The Neumann gap of a polyomino of 17 squares

· · · A · · ·
· · B C D E ·
F · G H I J K
L M N O P · ·
· Q · · · · ·

With ∂ψ/∂n = 0 on the boundary of these 17 unit squares, the continuum −∇² has λ₁ = 0. Bound λ₂. Where is its eigenfunction steepest?

Bounds are rounded outwards (lower ones down, upper ones up). Widths come from the printed bounds.

Let m be the mean of ψ on a square. Over adjacent pairs, Σ(m − m′)² ≤ ∫|∇ψ|², and the variance within the squares is at most ∫|∇ψ|²/π². Adding the variances between and within them gives 1/λ₂ ≤ 1/a + 1/π², where a is the gap of the squares' graph Laplacian.

Dropping CH, DI, EJ, NO and OP leaves a tree. Join every pair of squares by its path. By Cauchy–Schwarz, 17/a is at most the largest total length of the paths through one link.

link | smaller side | sizes | each side's summed distances to it | total length
GH | HIJKOP | 6, 11 | 9, 26 | 6×11 + 11×9 + 6×26 = 321
BG | ABCDE | 5, 12 | 8, 28 | 5×12 + 12×8 + 5×28 = 296
GN | FLMNQ | 5, 12 | 8, 28 | 5×12 + 12×8 + 5×28 = 296
BC | ACDE | 4, 13 | 4, 40 | 4×13 + 13×4 + 4×40 = 264
MN | FLMQ | 4, 13 | 4, 40 | 4×13 + 13×4 + 4×40 = 264
HI | IJKP | 4, 13 | 4, 38 | 4×13 + 13×4 + 4×38 = 256
CD | DE | 2, 15 | 1, 54 | 2×15 + 15×1 + 2×54 = 153
LM | FL | 2, 15 | 1, 54 | 2×15 + 15×1 + 2×54 = 153
IJ | JK | 2, 15 | 1, 52 | 2×15 + 15×1 + 2×52 = 149
DE | E | 1, 16 | 0, 69 | 16 + 69 = 85
FL | F | 1, 16 | 0, 69 | 16 + 69 = 85
JK | K | 1, 16 | 0, 67 | 16 + 67 = 83
AC | A | 1, 16 | 0, 56 | 16 + 56 = 72
MQ | Q | 1, 16 | 0, 56 | 16 + 56 = 72
IP | P | 1, 16 | 0, 54 | 16 + 54 = 70
HO | O | 1, 16 | 0, 45 | 16 + 45 = 61

So a ≥ 17/321 and λ₂ ≥ 0.0526. The full Laplacian has the diagonal (1, 2, 4, 3, 2, 1, 3, 4, 4, 3, 1, 2, 3, 3, 3, 2, 1). With 0.141 taken off it, the pivots are 0.859, 1.86, 2.16, 2.40, 1.44, 0.859, 2.15, 2.48, 2.60, 1.41, 0.148, 0.695, 1.42, 1.15, −0.855, 11.7, 0.0043. Only O's is negative, so a > 0.141 and λ₂ ≥ 0.139. From above, try a bilinear ψ with these corner values:

  ·   ·   ·  −7  −7   ·   ·   ·
  ·   ·  −4  −5  −7  −9 −10   ·
 22  22  −2  −3  −6  −9 −11 −12
 21  19   6   0  −5  −8 −11 −12
 20  16  12   1  −4  −6   ·   ·
  ·  15  16   ·   ·   ·   ·   ·

Summed from A to Q, ∫|∇ψ|² = (16 + 30 + 52 + 40 + 16 + 34 + 280 + 124 + 60 + 40 + 6 + 82 + 528 + 532 + 156 + 52 + 52)/6 = 350, ∫ψ² = (1528 + 456 + 1018 + 2182 + 3430 + 15892 + 136 + 502 + 1794 + 3442 + 4764 + 13036 + 6564 + 1072 + 222 + 1216 + 7852)/36 = 3617/2 and ∫ψ = 3/4. Without its mean, ψ gives λ₂ ≤ 0.194. On triangles of diameter h, Crouzeix–Raviart elements with Liu's correction, and conforming linear ones, give these lower and upper bounds:

h | edges | lower | upper | width/upper | time
1 | 115 | 0.153 | 0.198 | 23% | 10 ms
1/2 | 434 | 0.165 | 0.184 | 10% | 20 ms
1/4 | 1684 | 0.1708 | 0.1778 | 3.9% | 50 ms
1/8 | 6632 | 0.1729 | 0.1757 | 1.6% | 0.3 s (also bounding λ₃ to λ₆)

As the last mesh also gives λ₃ ≥ 0.511, the level is simple. An accurate trial state spends these percentages of its kinetic energy in each square, uncertified:

 ·  ·  · <1  ·  ·  ·
 ·  ·  2  2  2  1  ·
 2  · 12  5  4  2 <1
 5 25 25  8  2  ·  ·
 ·  3  ·  ·  ·  ·  ·

G, M and N take 62% of it, on 18% of the area.